Pairing of 38 active spin-½ fermions in momentum shells of a periodic cube: quasi-spin bounds

Above two frozen levels, the model keeps four levels at ε = 0, 1, 2, 3 (in model units), with room for Ω = 12, 8, 6, 24 time-reversed pairs. All 38 spin-½ fermions are paired (seniority 0). With p_j pairs in level j, and S₊ = Σ S_j₊ creating a pair in any state,
H = 2 p₂ + 4 p₃ + 6 p₄ − G S₊S₋, G = 0.15.
Bound the lowest energy E in this sector.

Bounds are rounded outwards (lower ones down, upper ones up), and the terms that go into them to the safe side. Gaps come from the printed numbers, unless stated otherwise.

The levels are quasi-spins 6, 4, 3, 12, with S_j₊S_j₋ = p_j(Ω_j − p_j + 1). The Fermi sea p = (12, 7, 0, 0) gives E ≤ 14 − 0.15·(12·1 + 7·2) = 10.1. The total quasi-spin is ≤ 25, so its Casimir gives S₊S₋ ≤ 19·32 = 608 and E ≥ 14 − 0.15·608 = −77.2. The state φ that attains 608 fills each level to 19/50, and has energy (19/50)·184 − 91.2 ≤ −21.2.

Pair vibrations (RPA). Close the lowest two levels, with 20 pairs and energy 16. Let b = S_j₋/√Ω_j above and S_j₊/√Ω_j below. Then b†b is at most the number of excitations and [b, b†] ≤ 1, so Bogoliubov's sum of squares for true bosons, if stable, still bounds H from below. Give the bosons the coupling 0.038, and bound the other 0.112 of G by the Casimir. The modes solve
12/z + 8/(z − 2) + 6/(4 − z) + 24/(6 − z) = 1/0.038.
At z = 2.88 the left side is at most 4.167 + 9.091 + 5.358 + 7.693 < 1/0.038, so this chemical potential is stable, and the roots below that are ≤ 0.48 and 2.88. Their shifts from the closed levels give the zero-point energy, and the missing pair counts at the chemical potential, so E ≥ 16 − 2.88 − (0.48 − 0) − (2.88 − 2) − 0.112·608 ≥ −56.4.

Cauchy–Schwarz. With weights w = 0.26, 0.18, 0.13, 0.43 of sum 1, S₊S₋ ≤ Σ S_j₊S_j₋/w_j, so H ≥ Σ f_j(p_j) with convex f_j:
f₁ = −(0.15/0.26) p(13 − p), increments −6.9, −5.8, −4.6, −3.5, …, 5.8
f₂ = 2 p − (0.15/0.18) p(9 − p), increments −4.7, −3.0, −1.3, 0.3, 2.0, 3.7, 5.3, 7.0
f₃ = 4 p − (0.15/0.13) p(7 − p), increments −2.9, −0.6, 1.7, 4.0, 6.3, 8.6
f₄ = 6 p − (0.15/0.43) p(25 − p), increments −2.4, −1.7, −1.0, −0.3, …, 13.7
The 19 smallest increments end at 1.1 (next: 1.2) and give p = (7, 4, 2, 6), so E ≥ −24.24 − 8.67 − 3.54 − 3.77 ≥ −40.3.

Barta. No off-diagonal element of H is positive, so E is at least the least local energy Hψ/ψ of any ψ > 0. With the amplitude Π x_j^p_j on each placement of the 19 pairs, Hψ/ψ = Σ 2ε_j p_j − G[19 + (Σ p_j/x_j)(Σ (Ω_j − p_j) x_j)]. For x = 1, 0.798, 0.567, 0.465, the five lowest of the 735 fillings p and the highest are
(12, 1, 6, 0): 26 − 0.15·(19 + 23.84·16.746) ≥ −36.8
(12, 7, 0, 0): 14 − 0.15·(19 + 20.78·15.36) ≥ −36.8
(0, 0, 6, 13): 102 − 0.15·(19 + 38.54·23.499) ≥ −36.7
(0, 0, 5, 14): 104 − 0.15·(19 + 38.93·23.601) ≥ −36.7
(12, 2, 5, 0): 24 − 0.15·(19 + 23.33·16.515) ≥ −36.7
(2, 8, 0, 9): 70 − 0.15·(19 + 31.38·20.377) ≥ −28.8
So E ≥ −36.8.

Two-level pieces. Write H as a sum of three pieces, each with one step of the spectrum and a share of G, so that E is at least the sum of their minima. With q pairs above level k, a piece is tridiagonal in q, for two quasi-spins that Perron–Frobenius makes maximal.
k | piece | quasi-spins | q | lowest ≥
1 | 2 q − 0.0465 S₊S₋ | 6, 19 | 7 to 19 | −3.40
2 | 2 q − 0.0525 S₊S₋ | 10, 15 | 0 to 19 | −13.65
3 | 2 q − 0.051 S₊S₋ | 13, 12 | 0 to 19 | −17.39
Summing all three, E ≥ −34.44.

The projected BCS state (S₁₊ + 0.75 S₂₊ + 0.56 S₃₊ + 0.43 S₄₊)¹⁹|0⟩/19! has a squared norm of about 1510121, the t¹⁹ coefficient of (1 + t)¹² (1 + 0.5625 t)⁸ (1 + 0.3136 t)⁶ (1 + 0.1849 t)²⁴. It has ⟨p⟩ ≈ 7.54, 3.87, 2.04, 5.55 and, from unrounded values, Σ 2ε_j⟨p_j⟩ ≤ 49.202 and ⟨S₊S₋⟩ ≥ 538.3802, so E ≤ 49.202 − 0.15·538.3802 ≤ −31.555. Barta's least and greatest local energies Hψ/ψ for a converged ψ > 0 (735 components, 30 ms) give −31.562 ≤ E ≤ −31.561, with ⟨p⟩ ≈ 7.53, 3.86, 2.04, 5.58. That upper bound is a gain of 41.661 on the sea, of which this projected state misses 0.014%.

The column G = 0.15 gives the gap from each lower bound above to −31.561, as a share of that gain. The other two use their own gains, and retuned, unrounded bounds.
method | G = 0.0375 | G = 0.15 | G = 0.6 | time
Casimir | 3118% | 110% | 18% | <1 ms
bosons | 66% | 60% | 11% | 60 ms
Cauchy–Schwarz | 236% | 21% | 11% | 70 ms
Barta | 474% | 13% | 0.47% | 70 ms
two-level pieces | 394% | 6.9% | 0.24% | 20 ms